Bottom of the lowest band, from local energies, in a simple cubic lattice with space group Pn3̄m

A particle in the infinite continuum has H = −∇² + V, where

V = −3 C₁
C₁ = sin 2x sin 2y cos z + cyclic

Lengths are in units of a/2π and energies of (2πħ/a)²/2m, for a cube of side a. Reciprocal vectors G = (h, j, l) have integer entries, and |G|² = h² + j² + l². Bound the least energy E₀, which is measured from V's mean. “+ cyclic” adds the two images, under x → y → z → x, of all the terms before it in its sum.

Bounds are rounded outwards (lower ones down, upper ones up). Percentages come from the printed numbers.

Term by term V ≥ −(3×3) = −9, and subdividing the cell proves V ≥ v = −6.7. To improve on E₀ ≥ −6.7, write H = (∇ + ∇S)†·(∇ + ∇S) + ε, with S real and periodic. Here ε = V + ∇²S − |∇S|² is the local energy of exp(−S). The first term is nonnegative and annihilates exp(−S), so min ε ≤ E₀ ≤ max ε (Barta).

Build S from C₁. Each symmetrized wave C below has −∇²C = tC, so its coefficient in ∇Cᵢ·∇Cⱼ is that in CᵢCⱼ times (tᵢ + tⱼ − t)/2.

wave | t | size at most
C₁ | 9 | 3
C₂ = cos(x + y) − cos(x − y) + cyclic | 2 | 6
C₃ = cos 2x + cos 2y + cos 2z | 4 | 3
C₄ = sin 3x sin y + sin 3x sin z + cyclic | 10 | 6
C₅ = cos 4x + cos 4y + cos 4z | 16 | 3
C₆ = cos 4x sin y sin z + cyclic | 18 | 3
C₇ = cos(3x + 3y) − cos(3x − 3y) + cyclic | 18 | 6
C₈ = cos 4x cos 2y + cos 4x cos 2z + cyclic | 20 | 6
C₉ = cos 4x sin 3y sin z + cos 4x sin y sin 3z + cyclic | 26 | 6
C₁₀ = cos(4x + 4y) + cos(4x − 4y) + cyclic | 32 | 6
C₁₁ = cos 4x sin 3y sin 3z + cyclic | 34 | 3
C₁₂ = cos 4x cos 4y cos 2z + cyclic | 36 | 3

C₁² = 3/8 − (1/8) C₂ + (1/8) C₃ + (1/4) C₄ − (1/4) C₅ − (1/4) C₆ − (1/8) C₇ − (1/8) C₈ − (1/4) C₉ + (1/16) C₁₀ − (1/4) C₁₁ + (1/8) C₁₂, so |∇C₁|² = 27/8 − C₂ + (7/8) C₃ + C₄ − (1/4) C₅ + (1/8) C₈ + C₉ − (7/16) C₁₀ + 2 C₁₁ − (9/8) C₁₂

For S = s₁C₁, ε has mean −3.375 s₁², and its terms include C₁ times −3 − 9 s₁.

The coefficient −1/3 would make ∇²S cancel V. Tuned for a term-by-term estimate, S = −0.33 C₁ gives
ε = −0.3675375 − 0.03 C₁ + 0.1089 C₂ − 0.0952875 C₃ − 0.1089 C₄ + 0.027225 C₅ − 0.0136125 C₈ − 0.1089 C₉ + 0.04764375 C₁₀ − 0.2178 C₁₁ + 0.1225125 C₁₂.
The waves add up to at most 3.8063 in size, so E₀ ≥ −4.174.

Tuned for the true minimum, S = −0.28 C₁ gives
ε = −0.2646 − 0.48 C₁ + 0.0784 C₂ − 0.0686 C₃ − 0.0784 C₄ + 0.0196 C₅ − 0.0098 C₈ − 0.0784 C₉ + 0.0343 C₁₀ − 0.1568 C₁₁ + 0.0882 C₁₂.
Subdivision proves −1.479 ≤ ε ≤ 1.08 everywhere.

Since min ε is concave in S, it can be maximized numerically, and then proved by subdivision. The listed waves join S in order of their terms' sizes in the last ε above. The shortfall is measured from the upper end of −0.421 ≤ E₀ ≤ −0.420, which Ritz's method and a Schur complement give in 683 fully symmetric functions (the ground state is positive, so it has that symmetry).

waves in S | rounded coefficient of C₁ | E₀ ≥ | relative shortfall | time
C₁ | −0.28 | −1.477 | 252% | 0.2 s
+ C₂, C₄ | −0.29 | −1.226 | 192% | 1.3 s
+ C₉, C₁₁, C₁₂ | −0.33 | −0.796 | 90% | 0.6 s
+ C₃, C₅, C₆, C₇, C₈, C₁₀ | −0.32 | −0.658 | 57% | 0.8 s

The dual of the first row minimizes the energy over densities subject only to the uncertainty relation ⟨−∇²⟩ ≥ (81/4) ⟨C₁⟩²/⟨27/8 − C₂ + (7/8) C₃ + C₄ − (1/4) C₅ + (1/8) C₈ + C₉ − (7/16) C₁₀ + 2 C₁₁ − (9/8) C₁₂⟩. These means are uncertified:

mean of | relaxed density | ground state
C₁ | 0.86 | 0.32
−∇² | 1.1 | 0.53

Second-order perturbation theory gives −3²×(3/8)/9 ≈ −0.3750, which is provably too high, by about 11% of |E₀|.